The equation of state of the extended Hubbard model on the square tube

Spin-½ electrons move on an infinite one-dimensional lattice with sites A, B, C and D in each cell. Each cell's bonds, with the far end's cell offset in brackets, are of two types:
  α (legs): A–A(1), B–B(1), C–C(1), D–D(1), with t = 1, V = 3
  β (rungs): A–B, A–D, B–C, C–D, with t = 0.7, V = 2.1
Each site has four bonds.

  H = Σ_bonds [−t T_ij + V n_i n_j] + Σ_sites U d_i,

with T_ij = Σ_σ (c†_iσ c_jσ + h.c.), n_i = n_i↑ + n_i↓ and d_i = n_i↑ n_i↓. Here U = 4. Let e(n) be the ground-state energy per site at n electrons per site. What do bounds on it prove about the chemical potential, the charge gap at n = 3/2 and phase separation?

Bounds are rounded outwards (lower ones down, upper ones up), and the lines' intercepts down; a tiny safety margin can shift even round values. Percentages come from the printed numbers.

Lower bounds come from Anderson's argument. In a symmetry-averaged state equivalent terms have equal means, so one cell of H − μ Σ n_i has the same mean as any cluster operator h with the same total coefficient for each type of term. That mean is at least the lowest level of h over all particle numbers. All sites are equivalent. The coefficients are optimized on the sites A0 A1 B1 A2, and then on A0 B0 A1 B1 C1 D1 A2 B2, there with T_ij and S_i·S_j allowed on further pairs (S_i the spin at i), in 7 s a point. Sites are named by position, so B1 is site B of cell 1. Upper bounds are from matrix-product states of bond dimension up to 56. The gap between the two is given relative to the energy that the upper bound gains over uncorrelated sites, filled at random so as to minimize just the on-site terms.

At n = 3/2, with sites numbered from 1 as listed, the coefficients on four sites, at μ = 22.79, round to
  h = −4(T_12 + T_24)/2 − 2.8 T_23 − 0.18(d_1 + d_4)/2 + 15.11 d_2 + 1.07 d_3 + 12(n_1 n_2 + n_2 n_4)/2 + 8.4 n_2 n_3 − 21.94(n_1 + n_4)/2 − 52.39 n_2 − 16.83 n_3.
With 0, 1, 2, … electrons the lowest levels are about 0.00, −52.80, −90.69, −90.79, −90.38, −90.23, −91.228, −91.15, −84.72. The proved minimum gives e ≥ [−91.2281 + 22.79 × 6]/4 ≥ 11.377.

The table's other lower bounds, including all those on 8 sites, come from separate certificates that are not shown. Unless stated otherwise, what follows uses the better lower bound in each row. Each certificate holds at every density, as a line of slope μ below e(n).
n | lower bound, 4 sites | lower bound, 8 sites | upper bound | uncorrelated sites | gap | the better bound's line
1/4 | −0.851 | −0.668 | −0.478 | 0.319 | 24% | −0.367 − 1.204n
1/2 | −0.823 | −0.395 | −0.214 | 1.275 | 12% | −1.799 + 2.808n
3/4 | −0.007 | 0.523 | 0.723 | 2.869 | 9.3% | −2.639 + 4.215n
1 | 1.652 | 1.779 | 1.787 | 5.100 | 0.24% | −10.42 + 12.199n
5/4 | 6.093 | 6.623 | 6.823 | 8.969 | 9.3% | −18.609 + 20.185n
3/2 | 11.377 | 11.805 | 11.986 | 13.475 | 12% | −20.583 + 21.592n
7/4 | 17.449 | 17.632 | 17.819 | 18.619 | 23% | −27.175 + 25.604n
Exactly, e(0) = 0 and e(2) = 24.4.

Since e is convex, its slopes on either side of n lie between those of any chords to a lower and a higher density. The best chords give:
  n = 1/4: μ ≥ (−0.668 − 0)/0.25 ≥ −2.68 and μ ≤ (−0.214 + 0.668)/0.25 ≤ 1.82
  n = 1/2: μ ≥ (−0.395 + 0.478)/0.25 ≥ 0.33 and μ ≤ (1.787 + 0.395)/0.5 ≤ 4.37
  n = 3/4: μ ≥ (0.523 + 0.214)/0.25 ≥ 2.94 and μ ≤ (1.787 − 0.523)/0.25 ≤ 5.06
  n = 1: μ ≥ (1.779 − 0.723)/0.25 ≥ 4.22 and μ ≤ (6.823 − 1.779)/0.25 ≤ 20.18
  n = 5/4: μ ≥ (6.623 − 1.787)/0.25 ≥ 19.34 and μ ≤ (11.986 − 6.623)/0.25 ≤ 21.46
  n = 3/2: μ ≥ (11.805 − 1.787)/0.5 ≥ 20.03 and μ ≤ (17.819 − 11.805)/0.25 ≤ 24.06
  n = 7/4: μ ≥ (17.632 − 11.986)/0.25 ≥ 22.58 and μ ≤ (24.4 − 17.632)/0.25 ≤ 27.08
The charge gap at n = 3/2, the jump of the slope, is at most 24.06 − 20.03 = 4.03. Chords cannot show that it is positive.

If two densities coexist, e is linear between them. That rules out these pairs, and any that enclose them:
  0 and 1/2: mixed with weights 1/2 and 1/2, they have energy at least −0.198, but e(1/4) ≤ −0.478;
  1/4 and 3/4: mixed with weights 1/2 and 1/2, they have energy at least −0.073, but e(1/2) ≤ −0.214;
  3/4 and 5/4: mixed with weights 1/2 and 1/2, they have energy at least 3.573, but e(1) ≤ 1.787;
  5/4 and 7/4: mixed with weights 1/2 and 1/2, they have energy at least 12.127, but e(3/2) ≤ 11.986;
  3/2 and 2: mixed with weights 1/2 and 1/2, they have energy at least 18.102, but e(7/4) ≤ 17.819.

At a given μ the density minimizes e − μn. A line a + sn and a trial value Φ of e − μn then require a + (s − μ)n ≤ Φ.
  At μ = 4 the state with n = 3/4 reaches −2.277, so n ≥ (−2.277 + 1.799)/(2.808 − 4) ≥ 0.40 and n ≤ (−2.277 + 10.420)/(12.199 − 4) ≤ 1.00.
  At μ = 9.5 the state with n = 1 reaches −7.713, so n ≥ (−7.713 + 2.639)/(4.215 − 9.5) ≥ 0.96 and n ≤ (−7.713 + 10.420)/(12.199 − 9.5) ≤ 1.01.
  At μ = 15 the state with n = 1 reaches −13.213, so n ≥ (−13.213 + 10.420)/(12.199 − 15) ≥ 0.99 and n ≤ (−13.213 + 18.609)/(20.185 − 15) ≤ 1.05.
  At μ = 20 the state with n = 1 reaches −18.213, so n ≥ (−18.213 + 10.420)/(12.199 − 20) ≥ 0.99 and n ≤ (−18.213 + 20.583)/(21.592 − 20) ≤ 1.49.